From DQ towards DQG, one inequality at a time: phosgene (COCl₂), (8e, 8o)

The model geometry is planar C2v, with these bond lengths in Å: each C–Cl 1.73; C–O 1.18. Angle: Cl1–C–Cl2 112°. H is the Coulomb Hamiltonian of 8 electrons in the 8 natural orbitals of a ¹A₁ CASSCF/cc-pVDZ solution, with 20 inner orbitals (9 a₁, 2 a₂, 2 b₁, 7 b₂) kept full. This finite model is defined by its integrals in double precision, and its lower bounds say nothing about the continuum.

Orbitals (C2v labels; main atomic weights):
1 (a₁): σ(C–O); O 2p 58%, C 2s 26%
2 (b₂): σ(C–Cl); Cl 3p 59%, C 2p 37%
3 (a₁): σ(C–Cl); Cl 3p 47%, C 2p 28%
4 (b₁): π(C–O); O 2p 64%, C 2p 34%
5 (b₁): π*(C–O); C 2p 57%, O 2p 34%
6 (a₁): σ*(C–Cl); C 2s 42%, Cl 3p 41%
7 (b₂): σ*(C–Cl); C 2p 47%, Cl 3p 29%, non-valence 10%
8 (a₁): σ*(C–O); C 2p 42%, O 2p 20%, O 2s 14%, non-valence 11%

The determinant Φ with occupations |22220000⟩ lies at −1031.7296 hartree. E is H's lowest singlet eigenvalue, in millihartree (mEh) from there, and −E will be called the correlation energy. Starting from the DQ lower bound, how much does each short violated inequality of type G buy?

Energy bounds are rounded outwards (lower ones down, upper ones up). The gaps and percentages that follow come from the printed numbers.

⟨H⟩ is linear in the one- and two-electron density matrices (the moments), so its minimum under conditions that every state obeys is a lower bound, here certified in interval arithmetic. The minimizing moments are called the optimum. With annihilators a, occupations n = a†a and their total N, ⟨B†B⟩ ≥ 0 for any linear combination B of monomials aa (D), a†a† (Q) or a†a (G). The moments are spin-invariant, and obey the sum rules ⟨X(N − 8)⟩ = ⟨XS_z⟩ = 0 for X = 1 or a†a.

Full CI (492 ¹A₁ functions) gives a state Ψ with the leading weights |22220000⟩ 0.937, |22202000⟩ 0.022, |21120110⟩ 0.0074, |12211001⟩ 0.0056, |22020200⟩ 0.0036, |12211100⟩ 0.0034 and occupations 1.981, 1.977, 1.974, 1.940, 0.060, 0.029, 0.020, 0.019. Ψ proves E ≤ −116.39 and is numerically exact, so a lower bound's gap to that is its own slack. DQ gives E ≥ −617.4, a gap of 430% of the correlation energy, and DQG gives E ≥ −129.76 (11%, in 0.2 s). Each step below finds a few monomials that expose a violation in the last optimum, imposes the condition on all their combinations (a small block of its matrix), and minimizes again. Progress is given as a share of the way from DQ to DQG. Moments are uncertified, and those of the DQ optimum include the occupations 1.834, 1.831, 1.834, 1.833, 0.167, 0.166, 0.169, 0.166.

Step 1. The optimum violates G on orbitals 2 [σ(C–Cl)], 4 [π(C–O)], 5 [π*(C–O)] and 7 [σ*(C–Cl)]. Take B₁ = a†₅↓a₄↓, B₂ = a†₇↑a₂↑ and B₃ = a†₄↑a₅↑.
rounded mean of | Ψ | DQ
B₁†B₁ = n₄↓(1−n₅↓) = n₄↓ − n₄↓n₅↓ | 0.969 | 0.916
B₂†B₂ = n₂↑(1−n₇↑) = n₂↑ − n₂↑n₇↑ | 0.986 | 0.915
B₃†B₃ = (1−n₄↑)n₅↑ = n₅↑ − n₄↑n₅↑ | 0.029 | 0.084
B₁†B₂ = a†₄↓a₅↓a†₇↑a₂↑ = −a†₄↓a†₇↑a₅↓a₂↑ | 0.004 | 0.003
B₁†B₃ = a†₄↓a₅↓a†₄↑a₅↑ = a†₄↑a†₄↓a₅↓a₅↑ | −0.147 | −0.310
B₂†B₃ = a†₂↑a₇↑a†₄↑a₅↑ = −a†₂↑a†₄↑a₇↑a₅↑ | −0.010 | −0.285
For B = B₁ + B₂ + 3B₃, the last column gives ⟨B†B⟩ = 0.916 + 0.915 + 9×0.084 + 2×0.003 − 6×0.310 − 6×0.285 = −0.977, against 1.282 in Ψ. Then E ≥ −601.2, up by 16.2, and 3.3% of the way.

Step 2. The optimum violates G on orbitals 3 [σ(C–Cl)] and 4 [π(C–O)]. For B = a†₃↑a₄↓, B†B = (1−n₃↑)n₄↓ = n₄↓ − n₃↑n₄↓ has the mean 0.011 in Ψ, but −0.034 in that optimum. Then E ≥ −597.9, up by 3.3, and 4.0% of the way.

Step 3. The optimum violates G on orbitals 2 [σ(C–Cl)], 4 [π(C–O)], 5 [π*(C–O)] and 7 [σ*(C–Cl)]. Take B₁ = a†₇↓a₂↓, B₂ = a†₄↑a₅↑ and B₃ = a†₂↑a₇↑.
rounded mean of | Ψ | after step 2
B₁†B₁ = n₂↓(1−n₇↓) = n₂↓ − n₂↓n₇↓ | 0.986 | 0.919
B₂†B₂ = (1−n₄↑)n₅↑ = n₅↑ − n₄↑n₅↑ | 0.029 | 0.081
B₃†B₃ = (1−n₂↑)n₇↑ = n₇↑ − n₂↑n₇↑ | 0.008 | 0.080
B₁†B₂ = a†₂↓a₇↓a†₄↑a₅↑ = −a†₂↓a†₄↑a₇↓a₅↑ | −0.021 | −0.260
B₁†B₃ = a†₂↓a₇↓a†₂↑a₇↑ = a†₂↑a†₂↓a₇↓a₇↑ | −0.058 | −0.253
B₂†B₃ = a†₅↑a₄↑a†₂↑a₇↑ = −a†₂↑a†₅↑a₇↑a₄↑ | 0.007 | −0.024
For B = B₁ + 2B₂ + 2B₃, the last column gives ⟨B†B⟩ = 0.919 + 4×0.081 + 4×0.080 − 4×0.260 − 4×0.253 − 8×0.024 = −0.681, against 0.874 in Ψ. Then E ≥ −589.3, up by 8.6, and 5.8% of the way.

Step 4. The optimum violates G on orbitals 6, 7 [σ*(C–Cl)]. For B = a†₇↑a₆↑, B†B = n₆↑(1−n₇↑) = n₆↑ − n₆↑n₇↑ has the mean 0.014 in Ψ, but −0.032 in that optimum. Then E ≥ −584.7, up by 4.6, and 6.7% of the way.

Step 5. The optimum violates G on orbitals 7 [σ*(C–Cl)] and 8 [σ*(C–O)]. For B = a†₇↑a₈↓, B†B = (1−n₇↑)n₈↓ = n₈↓ − n₇↑n₈↓ has the mean 0.009 in Ψ, but −0.021 in that optimum. Then E ≥ −583.7, up by 1.0, and 6.9% of the way.

Step 6. The optimum violates G on orbitals 2, 3 [σ(C–Cl)], 4 [π(C–O)], 5 [π*(C–O)] and 6, 7 [σ*(C–Cl)]. Take B₁ = a†₅↓a₄↓, B₂ = a†₃↓a₆↓ and B₃ = a†₂↑a₇↑.
rounded mean of | Ψ | after step 5
B₁†B₁ = n₄↓(1−n₅↓) = n₄↓ − n₄↓n₅↓ | 0.969 | 0.914
B₂†B₂ = (1−n₃↓)n₆↓ = n₆↓ − n₃↓n₆↓ | 0.008 | 0.077
B₃†B₃ = (1−n₂↑)n₇↑ = n₇↑ − n₂↑n₇↑ | 0.008 | 0.072
B₁†B₂ = a†₄↓a₅↓a†₃↓a₆↓ = −a†₃↓a†₄↓a₆↓a₅↓ | −0.005 | 0.179
B₁†B₃ = a†₄↓a₅↓a†₂↑a₇↑ = −a†₂↑a†₄↓a₇↑a₅↓ | −0.021 | −0.235
B₂†B₃ = a†₆↓a₃↓a†₂↑a₇↑ = −a†₂↑a†₆↓a₇↑a₃↓ | −0.003 | 0.011
For B = B₁ − 2B₂ + 2B₃, the last column gives ⟨B†B⟩ = 0.914 + 4×0.077 + 4×0.072 − 4×0.179 − 4×0.235 − 8×0.011 = −0.234, against 0.993 in Ψ. Then E ≥ −582.5, up by 1.2, and 7.2% of the way.

Step 7. The optimum violates G on orbitals 1 [σ(C–O)] and 3 [σ(C–Cl)]. Take B₁ = a†₃↑a₃↓ and B₂ = a†₃↑a₁↓.
rounded mean of | Ψ | after step 6
B₁†B₁ = (1−n₃↑)n₃↓ = n₃↓ − n₃↑n₃↓ | 0.007 | 0.002
B₂†B₂ = n₁↓(1−n₃↑) = n₁↓ − n₁↓n₃↑ | 0.012 | 0.000
B₁†B₂ = (1 − n₃↑)a†₃↓a₁↓ | 0.001 | −0.017
In the last column B₂ has a mean square of about zero, which by Cauchy–Schwarz leaves no room for such a cross term. For B = B₁ + B₂, ⟨B†B⟩ = 0.002 + 0.000 − 2×0.017 = −0.032, against 0.021 in Ψ. Then E ≥ −582.2, up by 0.3, and 7.2% of the way.

Step 8. The optimum violates G on orbitals 1 [σ(C–O)] and 4 [π(C–O)]. For B = a†₁↑a₄↓, B†B = (1−n₁↑)n₄↓ = n₄↓ − n₁↑n₄↓ has the mean 0.006 in Ψ, but −0.012 in that optimum. Then E ≥ −581.5, up by 0.7, and 7.4% of the way.

Step 9. The optimum violates G on orbitals 5 [π*(C–O)] and 6 [σ*(C–Cl)]. Take B₁ = a†₆↑a₅↓ and B₂ = a†₅↑a₆↓.
rounded mean of | Ψ | after step 8
B₁†B₁ = n₅↓(1−n₆↑) = n₅↓ − n₅↓n₆↑ | 0.028 | 0.005
B₂†B₂ = (1−n₅↑)n₆↓ = n₆↓ − n₅↑n₆↓ | 0.012 | 0.000
B₁†B₂ = a†₅↓a₆↑a†₅↑a₆↓ = −a†₅↑a†₅↓a₆↓a₆↑ | −0.002 | −0.018
In the last column B₂ has a mean square of about zero, which by Cauchy–Schwarz leaves no room for such a cross term. For B = B₁ + B₂, ⟨B†B⟩ = 0.005 + 0.000 − 2×0.018 = −0.031, against 0.036 in Ψ. Then E ≥ −581.1, up by 0.4, and 7.4% of the way.

Step 10. The optimum violates G on orbitals 1 [σ(C–O)], 2 [σ(C–Cl)], 7 [σ*(C–Cl)] and 8 [σ*(C–O)]. Take B₁ = a†₇↓a₂↓, B₂ = a†₁↑a₈↑ and B₃ = a†₂↑a₇↑.
rounded mean of | Ψ | after step 9
B₁†B₁ = n₂↓(1−n₇↓) = n₂↓ − n₂↓n₇↓ | 0.986 | 0.921
B₂†B₂ = (1−n₁↑)n₈↑ = n₈↑ − n₁↑n₈↑ | 0.005 | 0.079
B₃†B₃ = (1−n₂↑)n₇↑ = n₇↑ − n₂↑n₇↑ | 0.008 | 0.078
B₁†B₂ = a†₂↓a₇↓a†₁↑a₈↑ = −a†₁↑a†₂↓a₈↑a₇↓ | −0.011 | −0.222
B₁†B₃ = a†₂↓a₇↓a†₂↑a₇↑ = a†₂↑a†₂↓a₇↓a₇↑ | −0.058 | −0.218
B₂†B₃ = a†₈↑a₁↑a†₂↑a₇↑ = −a†₂↑a†₈↑a₇↑a₁↑ | 0.003 | 0.000
For B = B₁ + 2B₂ + 2B₃, the last column gives ⟨B†B⟩ = 0.921 + 4×0.079 + 4×0.078 − 4×0.222 − 4×0.218 + 8×0.000 = −0.211, against 0.786 in Ψ. Then E ≥ −579.4, up by 1.7, and 7.8% of the way.

Some later steps, taken in the same way:
step | type | the block's lowest eigenvalue | E ≥ | of the way | gap over −E
15 | G | −0.026 | −570.7 | 9.6% | 390%
20 | G | −0.011 | −565.3 | 11% | 386%
30 | G | −0.0046 | −560.8 | 12% | 382%
40 | G | −0.0054 | −557.1 | 12% | 379%

At step 10, withdrawing the block of step 1, 2, 3, 4, 5, 6, 7, 8, 9 or 10 would cost 24.1, 1.1, 7.7, 6.8, under 0.1, 2.3, 0.4, 0.1, 0.6 or 1.7 mEh. After step 40, the whole matrix still has an eigenvalue of −1.2 in G.